Ten quantum particles joined as a chain of ten: bounds from springs

Ten distinguishable particles of mass 1 move in the three-dimensional continuum at zero total momentum. They are bonded along 1–2, 2–3, 3–4, 4–5, 5–6, 6–7, 7–8, 8–9, 9–10, and H = Σpᵢ²/2mᵢ + Σ_bonds v(r), with ħ = 1. Bound the ground-state energy E for v = −1/r and v = r³.

Bounds are rounded outwards (lower ones down, upper ones up), and the constants in their formulas in the safe direction. Percentages come from the printed numbers.

If the kinetic energy is at least Σap², with each p conjugate to its bond, then E is at least the sum of the lowest levels e(a) of ap² + v. The naive split divides each particle's 1/2m equally among its bonds. Any springs kr²/2 on the bonds give a split that wastes nothing: if their ground state has ⟨r²⟩ = (3/2)D on a bond, then a = kD²/2 and p = Σₗ⟨rₗ·r⟩pₗ/⟨r²⟩ (optimized Hall–Post). In the tables D, a and e are rounded down in turn, and sums count each bond of a row. For k = 1 the normal modes' z = ω² solve (z − 2)(z² − 3z + 1)(z² − 5z + 5)(z⁴ − 8z³ + 19z² − 12z + 1) = 0, and are 0.0979, 0.382, 0.824, 1.38, 2, 2.62, 3.18, 3.62, 3.90, so Σω = ΣD ≈ 11.71.
bonds | naive a | D | a
1–2, 9–10 | 1/2 + 1/4 = 3/4 | 1.358174 | 0.922318
2–3, 8–9 | 1/4 + 1/4 = 1/2 | 1.293670 | 0.836791
3–4, 7–8 | 1/4 + 1/4 = 1/2 | 1.282684 | 0.822639
4–5, 6–7 | 1/4 + 1/4 = 1/2 | 1.279327 | 0.818338
5–6 | 1/4 + 1/4 = 1/2 | 1.278490 | 0.817268

For v = −1/r, scaling gives e(a) = −0.25/a. The best springs obey k ∝ 1/D^(3/2), solved by iteration (0.1 s) and rounded.
bond | naive e | e at k = 1 | tuned k | D | a | e
1–2 (×2) | −0.3334 | −0.2711 | 0.72 | 1.5905 | 0.9106 | −0.2746
2–3 (×2) | −0.5000 | −0.2988 | 0.92 | 1.3533 | 0.8424 | −0.2968
3–4 (×2) | −0.5000 | −0.3040 | 0.98 | 1.2982 | 0.8258 | −0.3028
4–5 (×2) | −0.5000 | −0.3055 | 0.99 | 1.2862 | 0.8188 | −0.3054
5–6 | −0.5000 | −0.3059 | 1 | 1.2796 | 0.8186 | −0.3054
Summing over bonds gives E ≥ −4.1668 (naive), −2.6647 (k = 1) and −2.6646 (tuned k). Parabolas α + 0.02 kr²/2 that touch v lie above it, so envelope theory gives Σα + (3/2)Σω ≤ −3.5494 + 16.7273 × √0.02, and E ≤ −1.1838. A Gaussian with variances sD has ⟨H⟩ ≤ 4.1819/s − 6.1499/√s, so E ≤ −2.2610 at s = 1.85. Write it as exp(−ρ²/4s). Any function of this hyperradius ρ sees at most −0.61955∇² − 31.058/ρ in 27 dimensions, the operator that reproduces those terms, so E ≤ −2.3031. On a tree, a product of two-body ground states has no cross terms, so E ≤ 9 e(1) ≤ −2.2500.
Thus −2.6646 ≤ E ≤ −2.3031. Relative to the best upper bound, the three splits fall short by 81%, 16% and 16%, and the envelope misses by 49%. Tuning the springs closes under 1% of the gap left at k = 1.

For v = r³, scaling gives e(a) ≥ 3.45056 a^(3/5). The best springs obey k ∝ √D, solved by iteration (0.1 s) and rounded.
bond | naive e | e at k = 1 | tuned k | D | a | e
1–2 (×2) | 2.903 | 3.28713 | 1 | 1.358824 | 0.923201 | 3.28902
2–3 (×2) | 2.276 | 3.10070 | 0.98 | 1.306212 | 0.836032 | 3.09901
3–4 (×2) | 2.276 | 3.06912 | 0.98 | 1.295654 | 0.822572 | 3.06897
4–5 (×2) | 2.276 | 3.05949 | 0.98 | 1.292303 | 0.818323 | 3.05945
5–6 | 2.276 | 3.05709 | 0.98 | 1.291464 | 0.817260 | 3.05707
Summing over bonds gives E ≥ 21.738 (naive), 28.08997 (k = 1) and 28.08997 (tuned k). Parabolas α + 3.2 kr²/2 that touch v lie below it, so envelope theory gives Σα + (3/2)Σω ≥ −5.212 + 17.423 × √3.2, and E ≥ 25.955. A Gaussian with variances sD has ⟨H⟩ ≤ 4.3560/s + 86.230 s^(3/2), so E ≤ 28.184 at s = 0.258. Functions of its hyperradius see at most −0.64534∇² + 0.59819 ρ³ in 27 dimensions, so E ≤ 28.168. On a tree, a product of two-body ground states has no cross terms, so E ≤ 9 e(1) ≤ 31.056, as e(1) ≤ 3.45057.
Thus 28.08997 ≤ E ≤ 28.168. Relative to the best upper bound, the three splits fall short by 23%, 0.28% and 0.28%, and the envelope misses by 7.9%. After rounding, tuning the springs gains nothing.